Two-sided bounds on the three lowest singlet M = 0⁻ levels of charges −1, −1, +2 with masses 1, 1, ∞ in a plane

Particles 1, 2 and 3 have charges −1, −1, +2 and masses 1, 1, ∞, and move in a continuous plane, with 1/r potentials. The first two are identical, with spin ½. With ħ = 1,
H = p₁²/2 + p₂²/2 − 2/r₁ − 2/r₂ + 1/r₁₂,
where r₁ and r₂ are measured from particle 3.
The singlet M = 0⁻ sector has angular momentum 0, odd parity under reflection and symmetry in the positions of 1 and 2. It has no s orbitals, so its continuum starts at E∞ = −8/9, the 2p energy of the pair (1, 3). Enclose its lowest levels E₁ ≤ E₂ ≤ E₃, relative to the binding energies Bₖ = E∞ − Eₖ.

Bounds and the final ranges are rounded outwards (lower ends down, upper ends up). Gaps, shortfalls and percentages in the text come from the printed numbers, unless stated otherwise.

Dropping the repulsion. Removing the positive term 1/r₁₂ lowers every level and leaves the hydrogenic energies −2/(n₁ − ½)² − 2/(n₂ − ½)², of which those with both particles above 2p lie in the continuum. So E₁ ≥ −1.20889 (2p3p), E₂ ≥ −1.05216 (2p4p), E₃ ≥ −0.98766 (2p5p) and E₄ ≥ −0.95501 (2p6p). These products are symmetrized and coupled to M = 0⁻. The radial functions begin 2p ∝ r exp(−(4/3)r), 3p ∝ r(1 − (8/15)r) exp(−0.8r), 4p ∝ r(1 − 0.762r + 0.109r²) exp(−(4/7)r), 5p ∝ r(1 − (8/9)r + 0.198r² − 0.0117r³) exp(−(4/9)r) and 6p ∝ r(1 − 0.970r + 0.264r² − 0.0256r³ + 7.77e-4r⁴) exp(−(4/11)r).

Bazley's projection. Part of the repulsion can be put back: summed over the lowest j of these states, Cauchy–Schwarz gives 1/r₁₂ ≥ Σ |m⟩(D⁻¹)ₘₙ⟨n| with Dₘₙ = ⟨m|r₁₂|n⟩. For 2p3p, 2p4p, 2p5p and 2p6p,
D ≈ [4.84, −1.27, −0.514, −0.306; −1.27, 9.17, −2.45, −0.984; −0.514, −2.45, 15.1, −3.94; −0.306, −0.984, −3.94, 22.6],
D⁻¹ ≈ [0.218, 0.0349, 0.0149, 0.00707; 0.0349, 0.121, 0.0234, 0.00983; 0.0149, 0.0234, 0.0742, 0.0142; 0.00707, 0.00983, 0.0142, 0.0472],
whose diagonal keeps 92%, 90%, 86% and 80% of their mean repulsions 0.236, 0.135, 0.0860 and 0.0593. Adding such a matrix, unrounded, to the j energies and diagonalizing gives the bounds below. States left out keep their energies, and are named in brackets where they set a bound.
j | up to | E₁ ≥ | E₂ ≥ | E₃ ≥ | E₄ ≥
1 | 2p3p | −1.05216 (2p4p) | −1.00215 | −0.98766 (2p5p) | −0.95501 (2p6p)
2 | 2p4p | −1.00729 | −0.98766 (2p5p) | −0.95501 (2p6p) | −0.93623 (2p7p)
3 | 2p5p | −1.00725 | −0.95501 (2p6p) | −0.94162 | −0.93623 (2p7p)
4 | 2p6p | −1.00721 | −0.94164 | −0.93623 (2p7p) | −0.92445 (2p8p)
5 | 2p7p | −1.00719 | −0.94164 | −0.92445 (2p8p) | −0.91882
6 | 2p8p | −1.00717 | −0.94164 | −0.91882 | −0.91658 (2p9p)
7 | 2p9p | −1.00715 | −0.94164 | −0.91882 | −0.91105 (2p10p)
8 | 2p10p | −1.00714 | −0.94163 | −0.91882 | −0.90818
9 | 2p11p | −1.00714 | −0.94163 | −0.91882 | −0.90818

Temple and Lehmann. Take the bound on E₄, rounded down, as ρ = −0.9082. No level lies between E₃ and ρ, so (H − E₃)(H + 0.9082) ≥ 0. Any ψ with ⟨H⟩ < −0.9082 and variance σ² then gives E₃ ≥ ⟨H⟩ − σ²/(−0.9082 − ⟨H⟩). Temple's bound uses the third Rayleigh–Ritz function, and Lehmann's the function that maximizes the right-hand side, among
ψ = AP(Ω) exp(−1.33r₁ − 0.29r₂) + AP(Ω − 2) exp(−1.5r₁ − 1.5r₂) + (1 ↔ 2),
where A = x₁y₂ − y₁x₂, and each P(n) is any polynomial of degree n in r₁, r₂, r₁₂ (absent for n < 0). For φ = A exp(−1.33r₁ − 0.29r₂), with θᵢ the angle at particle i,
Hφ/φ ≈ −0.9265 − 0.005/r₁ − 1.565/r₂ + 1/r₁₂,
[H, r₁₂]φ/φ ≈ −3/r₁₂ + 1.33 cos θ₁ + 0.29 cos θ₂,
so a factor 1 + (1/3)r₁₂ cancels φ's pole at r₁₂ = 0. In ψ the exchange term adds a node there, which changes that factor to 1 + 0.2r₁₂. The table gives the Ritz upper bound, that function's variance, the two lower bounds, and the gap from Lehmann to Ritz.
Ω | terms | Ritz | σ² | Temple | Lehmann | gap/B₃ | seconds
1 | 4 | −0.177 | 0.219 | – | – | – | 0.07
2 | 10 | −0.867 | 0.0393 | – | – | – | 0.1
3 | 21 | −0.9176 | 2.33e-4 | −0.943 | −0.9218 | 0.14 | 0.2
4 | 38 | −0.91828 | 4.00e-5 | −0.9223 | −0.91855 | 0.0092 | 0.3
5 | 63 | −0.918333 | 1.02e-6 | −0.91844 | −0.918360 | 9.2e-4 | 0.7
7 | 142 | −0.91833469 | 3.69e-9 | −0.91833506 | −0.91833487 | 6.1e-6 | 1
9 | 270 | −0.9183346949 | 4.26e-11 | −0.9183346992 | −0.9183346976 | 9.2e-8 | 5
Up to Ω = 2 the Ritz value exceeds −0.9082, so no lower bound is given. At Ω = 3, by the unrounded values, Lehmann gives up about 1.4e-4 in ⟨H⟩ to cut σ² from 2.33e-4 to 3.97e-5. Interval arithmetic certifies −0.9183346976 ≤ E₃ ≤ −0.9183346949, and the upper bound gives the scale B₃ ≈ 0.02945.

A certificate of 10 terms:
ψ = (r₂ + 0.23r₁₂ − 0.18r₂² − 0.022r₁₂² + 0.00038r₁r₂² + 0.00061r₁₂³ + 0.00046r₂⁴ − 0.000029r₁r₂³) A exp(−1.33r₁ − 0.29r₂) + (−0.96r₂ − 0.49r₂²) A exp(−1.5r₁ − 1.5r₂) + (1 ↔ 2)
has ⟨H⟩ ≈ −0.91832 and σ² ≈ 3.57e-5. Subtracting 3.57e-5/0.01012 gives E₃ ≥ −0.9219, which is 0.12 B₃ short of the upper bound. Refitting without each term in turn, with unrounded coefficients, multiplies the shortfall by 5.6, 3.4, 6.1, 2.7, 1.2, 2.0, 7.3, 1.2, 1.5, 1.2. With so few terms the bound is still weaker than Bazley's −0.91882.

Lehmann's bound on E₃ at Ω = 5, with other proved values of ρ, each rounded down, and its shortfall from the upper bound −0.9183346949:
level that ρ bounds, and how | ρ | E₃ ≥ | shortfall/B₃
E₄, Bazley, j = 6 | −0.91658 | −0.918491 | 0.0053
E₄, as above | −0.9082 | −0.918360 | 8.6e-4

Level 2. The lower bound on E₃, rounded down, now serves as ρ = −0.9184, with
ψ = AP(Ω) exp(−1.33r₁ − 0.48r₂) + AP(Ω − 2) exp(−1.5r₁ − 1.5r₂) + (1 ↔ 2). Its first term has Hφ/φ ≈ −0.99965 − 0.005/r₁ − 1.28/r₂ + 1/r₁₂.
Ω | terms | Ritz | σ² | Temple | Lehmann | gap/B₂ | seconds
1 | 4 | −0.818 | 0.0980 | – | – | – | 0.06
2 | 10 | −0.9312 | 0.00393 | −1.24 | −1.004 | 1.4 | 0.07
3 | 21 | −0.9394 | 7.54e-4 | −0.976 | −0.9420 | 0.050 | 0.2
4 | 38 | −0.94037 | 1.26e-4 | −0.9462 | −0.94059 | 0.0043 | 0.2
5 | 63 | −0.940472 | 1.13e-5 | −0.94099 | −0.940484 | 2.3e-4 | 0.4
7 | 142 | −0.940478960 | 4.11e-8 | −0.9404809 | −0.940479010 | 9.7e-7 | 1
9 | 270 | −0.94047897528 | 1.022e-10 | −0.9404789800 | −0.94047897621 | 1.8e-8 | 4
Up to Ω = 1 the Ritz value exceeds −0.9184, so no lower bound is given. So −0.94047897621 ≤ E₂ ≤ −0.94047897528, and the upper bound gives the scale B₂ ≈ 0.05159.

A certificate of 9 terms:
ψ = (1 − 1.1r₂ − 0.23r₁ − 0.3r₁₂ + 0.098r₁r₂ − 0.052r₁r₁₂ + 0.022r₁₂² + 0.0026r₂⁴ − 0.00029r₁r₂³) A exp(−1.33r₁ − 0.48r₂) + (1 ↔ 2)
has ⟨H⟩ ≈ −0.93958 and σ² ≈ 7.53e-5. Subtracting 7.53e-5/0.02118 gives E₂ ≥ −0.9432, which is 0.053 B₂ short of the upper bound. Refitted without each term in turn, the shortfall grows by factors of 2.9, 15, 1.4, 4.7, 1.8, 1.6, 2.8, 27, 1.4. With so few terms the bound is still weaker than Bazley's −0.94163.

Where the slack in E₂ is. By quadrature, each range of the larger distance holds these shares of the Ritz function's probability and variance:
max(r₁, r₂) | probability at Ω = 5 | σ² at Ω = 2 | σ² at Ω = 5
below 0.6 | < 0.1% | 1.7% | 18.3%
0.6 to 3 | 1.1% | 48.8% | 62.6%
3 to 10 | 13.7% | 38.4% | 9.0%
10 to 40 | 85.2% | 11.1% | 10.1%
above 40 | < 0.1% | < 0.1% | < 0.1%

Level 1. The lower bound on E₂, rounded down, now serves as ρ = −0.9405, with
ψ = AP(Ω) exp(−1.33r₁ − 0.68r₂) + AP(Ω − 2) exp(−1.5r₁ − 1.5r₂) + (1 ↔ 2). Its first term has Hφ/φ ≈ −1.11565 − 0.005/r₁ − 0.98/r₂ + 1/r₁₂.
Ω | terms | Ritz | σ² | Temple | Lehmann | gap/B₁ | seconds
0 | 1 | −0.90 | 0.0923 | – | – | – | 0.03
1 | 4 | −0.997 | 0.00427 | −1.073 | −1.024 | 0.24 | 0.04
2 | 10 | −1.00289 | 3.91e-4 | −1.0092 | −1.00384 | 0.0083 | 0.06
3 | 21 | −1.003274 | 4.04e-5 | −1.00392 | −1.003322 | 4.2e-4 | 0.1
5 | 63 | −1.00329342 | 7.99e-8 | −1.0032947 | −1.00329375 | 2.9e-6 | 0.4
7 | 142 | −1.0032934362 | 7.95e-10 | −1.003293449 | −1.0032934442 | 7.0e-8 | 1
Up to Ω = 0 the Ritz value exceeds −0.9405, so no lower bound is given. At Ω = 2, by the unrounded values, Lehmann gives up about 6.0e-4 in ⟨H⟩ to cut σ² from 3.91e-4 to 9.54e-5. So −1.0032934442 ≤ E₁ ≤ −1.0032934362, and the upper bound gives the scale B₁ ≈ 0.1144.

A certificate of 8 terms:
ψ = (r₂ + 1.03r₁ − 0.363r₁r₂ + 0.124r₂r₁₂ + 0.132r₁r₁₂ + 0.0426r₂³ + 0.012r₁r₂r₁₂ − 0.00531r₂r₁₂²) A exp(−1.33r₁ − 0.68r₂) + (1 ↔ 2)
has ⟨H⟩ ≈ −1.003148 and σ² ≈ 1.96e-5. Subtracting 1.96e-5/0.062648 gives E₁ ≥ −1.00347, which is 0.0015 B₁ short of the upper bound. Refitted without each term in turn, the shortfall grows by factors of 88, 25, 30, 23, 4.3, 190, 2.6, 4.7.

Uncertified moments of three trial functions for E₁, where a cusp is the mean logarithmic slope of ψ/A at contact:
function | Ritz, Ω = 2 | Lehmann, Ω = 2 | Ritz, Ω = 7
⟨r₁⟩ = ⟨r₂⟩ | 3.865 | 3.717 | 3.965
⟨r₁₂⟩ | 6.496 | 6.216 | 6.689
⟨1/r₁₂⟩ | 0.1752 | 0.1829 | 0.1722
cusp in r₁ (Kato's value: −4/3) | −1.327 | −1.331 | −1.333

Bazley's slack. At j = 9, with an eigenvector of about 0.912 2p3p − 0.406 2p4p − 0.044 2p5p − 0.023 2p6p + …, the bound E₁ ≥ −1.00714 falls short of the best upper bound by 0.034 B₁. By the unrounded bounds, adding the single state 3p4p recovers 0.16% of the shortfall and 3d4d 17%. These gains needn't add, and these states together recover 17%.

What follows. Far out, the outer particle feels −1/r, so B = 0.5/ν² defines an effective quantum number ν. The last 3 columns show how far each lower bound falls short of the best upper one, divided by that level's scale.
k | Bₖ | ν | no repulsion | Bazley | Lehmann
1 | 0.1144045473 to 0.1144045554 | 2.090 to 2.091 | 1.8 | 0.034 | 7.0e-8
2 | 0.05159008639 to 0.05159008733 | 3.113 to 3.114 | 2.2 | 0.022 | 1.8e-8
3 | 0.0294458060 to 0.0294458088 | 4.120 to 4.121 | 2.4 | 0.016 | 9.2e-8